Ternary alloy on the triangular lattice: how to share the energy among clusters

The infinite triangular lattice consists of the integer points (x, y), with metric R² = x² + xy + y². Each site holds an atom X, Y or Z. An X or Y has the energy −μ, and a pair of them has V, labelled by its symmetry class and species. Z has no energy.

class | R² | example | pairs per site
1 | 1 | (0,0) to (1,0) | 3
2 | 3 | (0,0) to (1,1) | 3

Bound the ground-state energy per site, E₀, for (V₁_XX, V₁_YY, V₁_XY, V₂_XX, V₂_YY, V₂_XY, μ_X, μ_Y) = (3, 1, 3, 1, 1, −1, 13, 10), (3, 1, −2, 1, 1, 1, 3, 2) and (6, 2, 5, 2, 4, −4, 8, 27).

With θ and P the fractions of sites and of ordered pairs that hold those species, the energy per site is E = 3V₁_XX P₁_XX + 3V₁_YY P₁_YY + 6V₁_XY P₁_XY + 3V₂_XX P₂_XX + 3V₂_YY P₂_YY + 6V₂_XY P₂_XY − μ_X θ_X − μ_Y θ_Y. If a cluster's energy ε averages to E over its symmetry images, then E₀ ≥ min ε. Equal shares divide each coefficient by the number of such terms in the cluster. Optimized shares, from a linear program, move weight between terms that are congruent under the lattice's symmetries. Consistent marginals also allow differences of congruent products that are not in H, which average to zero too. Every bound is checked exactly on all states. The clusters need not be nested, and a site's letter also stands for its value.

sites | cluster | terms in θ_X, θ_Y, P₁_XX, P₁_YY, P₁_XY, P₂_XX, P₂_YY, P₂_XY | states up to symmetry
4 | a (1,−1), b (−1,0), c (0,0), d (0,1) | 4, 4, 3, 3, 6, 3, 3, 6 | 30
6 | a (1,0), b (2,0), c (0,1), d (2,1), e (0,2), f (1,2) | 6, 6, 6, 6, 12, 6, 6, 12 | 92
7 | a (1,0), b (2,0), c (0,1), d (1,1), e (2,1), f (0,2), g (1,2) | 7, 7, 12, 12, 24, 6, 6, 12 | 276

The 4-site cluster can be checked by hand. The table below lists its states up to symmetry, with their sums of the terms in θ_X, θ_Y, P₁_XX, P₁_YY, P₁_XY, P₂_XX, P₂_YY, P₂_XY, and their energies.
For (3, 1, 3, 1, 1, −1, 13, 10), equal shares for (θ_X, θ_Y, P₁_XX, P₁_YY, P₁_XY, P₂_XX, P₂_YY, P₂_XY) are (−13/4, −5/2, 3, 1, 3, 1, 1, −1), which gives ε₁ ≥ −10. Adding (57/52)(aˣ + bˣ + dˣ) − (171/52)cˣ + (33/26)(aʸ + bʸ + dʸ) − (99/26)cʸ − (5/13)(aʸcˣ + bʸcˣ + cˣdʸ) + (5/13)(aˣcʸ + bˣcʸ + cʸdˣ) (aˣ is 1 if a holds X, and otherwise 0), which averages to 0, gives ε₁′ ≥ −85/13.
For (3, 1, −2, 1, 1, 1, 3, 2), equal shares are (−3/4, −1/2, 3, 1, −2, 1, 1, 1), which gives ε₂ ≥ −23/4. Adding −(1/12)(aʸcˣ + bʸcˣ + cˣdʸ) + (1/12)(aˣcʸ + bˣcʸ + cʸdˣ), which averages to 0, gives ε₂′ ≥ −11/2.
For (6, 2, 5, 2, 4, −4, 8, 27), equal shares are (−2, −27/4, 6, 2, 5, 2, 4, −4), which gives ε₃ ≥ −39/2. Adding (10/3)(aˣ + bˣ + dˣ) − 10cˣ + (7/6)(aʸ + bʸ + dʸ) − (7/2)cʸ − (5/4)(aʸcˣ + bʸcˣ + cˣdʸ) + (5/4)(aˣcʸ + bˣcʸ + cʸdˣ), which averages to 0, gives ε₃′ ≥ −83/6.

abcd | sums of its terms | 4ε₁ | 13ε₁′ | 4ε₂ | 12ε₂′ | 4ε₃ | 12ε₃′
ZZZZ | 0, 0, 0, 0, 0, 0, 0, 0 | 0 | 0 | 0 | 0 | 0 | 0
ZZZX | 1, 0, 0, 0, 0, 0, 0, 0 | −13 | −28 | −3 | −9 | −8 | 16
ZZZY | 0, 1, 0, 0, 0, 0, 0, 0 | −10 | −16 | −2 | −6 | −27 | −67
ZZXZ | 1, 0, 0, 0, 0, 0, 0, 0 | −13 | −85 | −3 | −9 | −8 | −144
ZZXX | 2, 0, 1, 0, 0, 0, 0, 0 | −14 | −74 | 6 | 18 | 8 | −56
ZZXY | 1, 1, 0, 0, 1, 0, 0, 0 | −11 | −67 | −13 | −40 | −15 | −166
ZZYZ | 0, 1, 0, 0, 0, 0, 0, 0 | −10 | −82 | −2 | −6 | −27 | −123
ZZYX | 1, 1, 0, 0, 1, 0, 0, 0 | −11 | −66 | −13 | −38 | −15 | −32
ZZYY | 0, 2, 0, 1, 0, 0, 0, 0 | −16 | −85 | 0 | 0 | −46 | −166
ZXZX | 2, 0, 0, 0, 0, 1, 0, 0 | −22 | −43 | −2 | −6 | −8 | 56
ZXZY | 1, 1, 0, 0, 0, 0, 0, 1 | −27 | −57 | −1 | −3 | −51 | −99
ZXXX | 3, 0, 2, 0, 0, 1, 0, 0 | −11 | −50 | 19 | 57 | 32 | 56
ZXXY | 2, 1, 1, 0, 1, 0, 0, 1 | −16 | −69 | 0 | −1 | −15 | −126
ZXYX | 2, 1, 0, 0, 2, 1, 0, 0 | −8 | −37 | −20 | −58 | 5 | 83
ZXYY | 1, 2, 0, 1, 1, 0, 0, 1 | −21 | −82 | −7 | −20 | −50 | −123
ZYZY | 0, 2, 0, 0, 0, 0, 1, 0 | −16 | −19 | 0 | 0 | −38 | −86
ZYXY | 1, 2, 0, 0, 2, 0, 1, 0 | −5 | −36 | −19 | −59 | −6 | −140
ZYYY | 0, 3, 0, 2, 0, 0, 1, 0 | −18 | −75 | 6 | 18 | −49 | −161
XXZX | 3, 0, 0, 0, 0, 3, 0, 0 | −27 | −45 | 3 | 9 | 0 | 120
XXZY | 2, 1, 0, 0, 0, 1, 0, 2 | −40 | −85 | 4 | 12 | −67 | −107
XXXX | 4, 0, 3, 0, 0, 3, 0, 0 | −4 | −13 | 36 | 108 | 64 | 192
XXXY | 3, 1, 2, 0, 1, 1, 0, 2 | −17 | −58 | 17 | 50 | −7 | −62
XXYX | 3, 1, 0, 0, 3, 3, 0, 0 | −1 | 5 | −23 | −66 | 33 | 222
XXYY | 2, 2, 0, 1, 2, 1, 0, 2 | −22 | −66 | −10 | −28 | −46 | −56
XYZY | 1, 2, 0, 0, 0, 0, 1, 2 | −37 | −73 | 5 | 15 | −78 | −166
XYXY | 2, 2, 1, 0, 2, 0, 1, 2 | −14 | −51 | −2 | −8 | −22 | −148
XYYY | 1, 3, 0, 2, 1, 0, 1, 2 | −27 | −85 | 3 | 10 | −69 | −166
YYZY | 0, 3, 0, 0, 0, 0, 3, 0 | −18 | −9 | 6 | 18 | −33 | −57
YYXY | 1, 3, 0, 0, 3, 0, 3, 0 | 5 | 8 | −21 | −66 | 19 | −66
YYYY | 0, 4, 0, 3, 0, 0, 3, 0 | −16 | −52 | 16 | 48 | −36 | −108

For (3, 1, 3, 1, 1, −1, 13, 10), take species Y where x − y ≡ 0, 1 mod 6; species X for 3, 4; otherwise species Z (6-site cell). Its moments (θ_X, θ_Y, P₁_XX, P₁_YY, P₁_XY, P₂_XX, P₂_YY, P₂_XY) are (1/3, 1/3, 1/9, 1/9, 1/18, 1/9, 1/9, 2/9), so E₀ ≤ −6. The table gives a lowest state of each cluster under equal shares, and its lower bounds. Gaps, in brackets, are relative to the ordering energy (a uniformly random configuration’s energy minus this one’s), −13/3 + 6 = 5/3. An entry “same” repeats the bound to its left.

sites | lowest state | equal | optimized | marginals
4 | XXZY | −10 (240%) | −85/13 (32%) | same
6 | ZXYZYY | −20/3 (40%) | same | same
7 | XXYZYYY | −52/7 (86%) | −104/17 (7.1%) | −6

So E₀ = −6. On 4 sites equal shares pick XXZY, which, averaged over the cluster's symmetries, gives ⟨cˣ⟩ = 0 but ⟨aˣ⟩ = 2/3, although these are congruent. On 7 sites optimized shares still allow ZXXXZZY (6/17), ZXYYZYY (6/17), XXXZXYY (3/17), XXYZYXX (1/17) and XXYZYYY (1/17), which give ⟨aʸdʸeʸ⟩ = 1/17 but ⟨aʸbʸcʸ⟩ = 4/51.

For (3, 1, −2, 1, 1, 1, 3, 2), take species Z at (0,0), (0,2); species X at (2,0), (0,1), (3,1), (1,2); otherwise species Y, with periods (2,2), (−2,4) (12-site 2√3×2√3 cell). Its moments are (1/3, 1/2, 0, 1/6, 1/4, 1/3, 1/3, 0), so E₀ ≤ −5/2. Gaps, in brackets, are relative to the ordering energy, −1/3 + 5/2 = 13/6. Consistent marginals gain nothing over optimized shares on these clusters.

sites | lowest state | equal | optimized
4 | XXYX | −23/4 (150%) | −11/2 (138%)
6 | XYYXXY | −11/2 (138%) | same
7 | XYYYXXY | −89/28 (31%) | −5/2

So E₀ = −5/2. On 4 sites equal shares pick XXYX, which gives ⟨aˣcʸ⟩ = 1 but ⟨aʸcˣ⟩ = 0.

For (6, 2, 5, 2, 4, −4, 8, 27), take species X at (0,0), (2,0); species Z at (1,0), (0,2); otherwise species Y, with periods (3,0), (0,3) (9-site 3×3 cell). Its moments are (2/9, 5/9, 1/27, 8/27, 1/9, 0, 2/9, 2/9), so E₀ ≤ −41/3. Gaps, in brackets, are relative to the ordering energy, −19/3 + 41/3 = 22/3. Consistent marginals gain nothing over optimized shares on these clusters.

sites | lowest state | equal | optimized
4 | XYZY | −39/2 (80%) | −83/6 (2.3%)
6 | ZXYZYY | −89/6 (16%) | same
7 | XXYZYYY | −227/14 (35%) | −41/3

So E₀ = −41/3.

The linear programs for the two largest clusters took 0.04 s on 6 sites and 0.09 s on 7 sites.